The Hartree–Fock weight in triplet BeN⁺, from energy moments

BeN⁺ has a bond of 1.59 Å, with z pointing from Be to N. Ĥ is the Coulomb Hamiltonian of 6 electrons (4 more are frozen) in 8 orbitals: 3σ² 4σ² 1π² of Hartree–Fock (ROHF) in cc-pVTZ, and the 4 virtual combinations closest to the ANO-RCC-MB space. Its rounded integrals define a finite-basis problem, not the continuum one. Energies are in mEh, with totals counted from E(ROHF) = −68.685 Eh. The spin-averaged Fock levels are 3σ −1227 (79% on N), 4σ −706 (88% on N), 1π −421 (91% on N), 5σ −301 (95% on Be), 2π −120 (91% on Be) and 6σ 172 (71% on Be). Percentages are uncertified weights of orbitals on atoms and, below, of vectors in excitations i → a of the ROHF determinant (only the largest are listed).

ψ is the lowest of 384 ³A₂ states (in C₂v), with energy E₀. Bound w = |⟨Φ|ψ⟩|², for the ROHF determinant Φ, from its Lanczos coefficients a_k (diagonal) and b_k, which encode its energy moments, and a sharp floor under the second level. Bounds are rounded outwards. Widths are taken from the printed bounds; other table entries, intermediate steps and diagnostics use unrounded values.

As exceptions, (V/D)², the share of the variance and the share of the slack come from the printed numbers.

The second ³A₂ level (85% 4σ → 5σ), rounded down, is β = 65. A verified Cholesky factorization of Ĥ − β plus a rank-one term proves that only ψ lies below it (this step needs the whole matrix, and is not timed below). So w is Φ's whole weight below 65. These are the heaviest excitations in ψ, each with the norm V and mean energy D of its part of ĤΦ, and the first-order weight (V/D)² (all uncertified):
excitation | coupling V | energy D | (V/D)² | weight in ψ
4σ → 5σ | 9 | 184 | 0.0024 | 0.030
4σ 1π → 5σ 2π | 56 | 872 | 0.0041 | 0.0097
4σ² → 5σ² | 29 | 824 | 0.0012 | 0.0046
4σ 1π → 2π 6σ | 67 | 1048 | 0.0041 | 0.0041
4σ² → 5σ 6σ | 39 | 926 | 0.0018 | 0.0038

Their V² make up 26% of the variance, b₁² = 195.41². With a₁ = 0, Cantelli's inequality gives w ≥ 65²/(65² + 195.41²) ≈ 0.099. Next, a₂ = 1371.90, so the Ritz values are 685.95 ∓ √(685.95² + 195.41²) = −27.29 and 1399.19. As E₀ is below the first, averaging (Ĥ − 1399.19)² in Φ gives w ≤ (195.41² + 1399.19²)/1426.48² ≈ 0.981 (Gauss). For the other side, the pivots of the Lanczos matrix minus β start from d₁ = −65, with d₂ = 1371.90 − 65 + 195.41²/65 = 1894.4. Closing the chain with a* = β + b₂²/d₂ = 65 + 623.59²/1894.4 = 270.3 makes β an eigenvalue, with the levels −95, 65 and 1672.1 (Gauss–Radau) and the lowest eigenvector (1, −0.4859, 0.8297). No spectrum with these moments has less weight below β (Chebyshev–Markov–Stieltjes), so w ≥ 1/(1 + 0.4859² + 0.8297²) ≈ 0.519.

Repeating this for 10 steps (1 ms to find a_k and b_k), the lowest levels also enclose E₀ (Lehmann, Ritz). The last column uses the uncertified w = 0.92835:
k | a_k | b_k | d_k | a* | E₀ ≥ | E₀ ≤ | w ≥ | w ≤ | width/(1 − w)
1 | 0 | 195 | −65 | −522 | −587.5 | 0 | 0.099 | 1 | 13
2 | 1372 | 624 | 1894 | 270 | −95.0 | −27.2 | 0.519 | 0.981 | 6.4
3 | 1969 | 1132 | 1699 | 819 | −53.0 | −31.5 | 0.755 | 0.973 | 3.0
4 | 2882 | 1726 | 2062 | 1509 | −43.1 | −33.0 | 0.846 | 0.968 | 1.7
5 | 3627 | 2148 | 2119 | 2242 | −39.9 | −33.8 | 0.882 | 0.964 | 1.1
6 | 4316 | 1996 | 2075 | 1985 | −38.4 | −34.6 | 0.901 | 0.959 | 0.81
7 | 3597 | 1541 | 1612 | 1537 | −37.5 | −35.2 | 0.914 | 0.953 | 0.54
8 | 2852 | 1433 | 1314 | 1627 | −37.1 | −35.7 | 0.920 | 0.947 | 0.38
9 | 3098 | 1445 | 1471 | 1484 | −36.82 | −36.03 | 0.924 | 0.943 | 0.27
10 | 2722 | 1479 | 1237 | 1833 | −36.71 | −36.23 | 0.926 | 0.939 | 0.18

At k = 3, 80% of the slack is in the lower bound, whose spectrum puts 0.23 at 65. The true second level has 0.034, and the heaviest excited levels have 0.034 at 65 (85% 4σ → 5σ), 0.010 at 265 (77% 1π → 2π) and 0.0024 at 833 (34% 4σ² → 2π²), uncertified. Lowering β to 14 or −16 would leave w ≥ 0.430 or 0.070. Knowing E₀ = −36.64 would give Eckart's w ≥ 65/101.64 ≈ 0.639, and Gordon's w ≤ 1/(1 + (36.64/195.41)²) ≈ 0.967, and then [0.879, 0.955] at k = 2, [0.911, 0.948] at k = 3 and [0.919, 0.942] at k = 4.

Varying Be–N, with new orbitals each time:
Be–N | b₁ | a₂ | b₂ | β | w ≥ (Cantelli) | w at k = 2 | w later | heaviest excitation
1.40 Å | 185 | 1557 | 652 | 87 | 0.180 | [0.660, 0.987] | [0.9614, 0.9661] at k = 10 | 1.1% 4σ → 5σ
1.59 Å | 195 | 1372 | 624 | 65 | 0.099 | [0.519, 0.981] | [0.9281, 0.9326] at k = 12 | 3.0% 4σ → 5σ
1.90 Å | 200 | 1045 | 568 | 37 | 0.033 | [0.314, 0.967] | [0.8226, 0.8264] at k = 14 | 8.9% 4σ → 5σ
2.10 Å | 199 | 882 | 528 | 26 | 0.016 | [0.245, 0.956] | [0.7458, 0.7496] at k = 14 | 12% 4σ → 5σ
2.50 Å | 198 | 701 | 471 | 6 | 0.0009 | [0.147, 0.936] | [0.6242, 0.6274] at k = 14 | 18% 4σ → 5σ

So w falls at each step from 1.40 Å to 2.50 Å.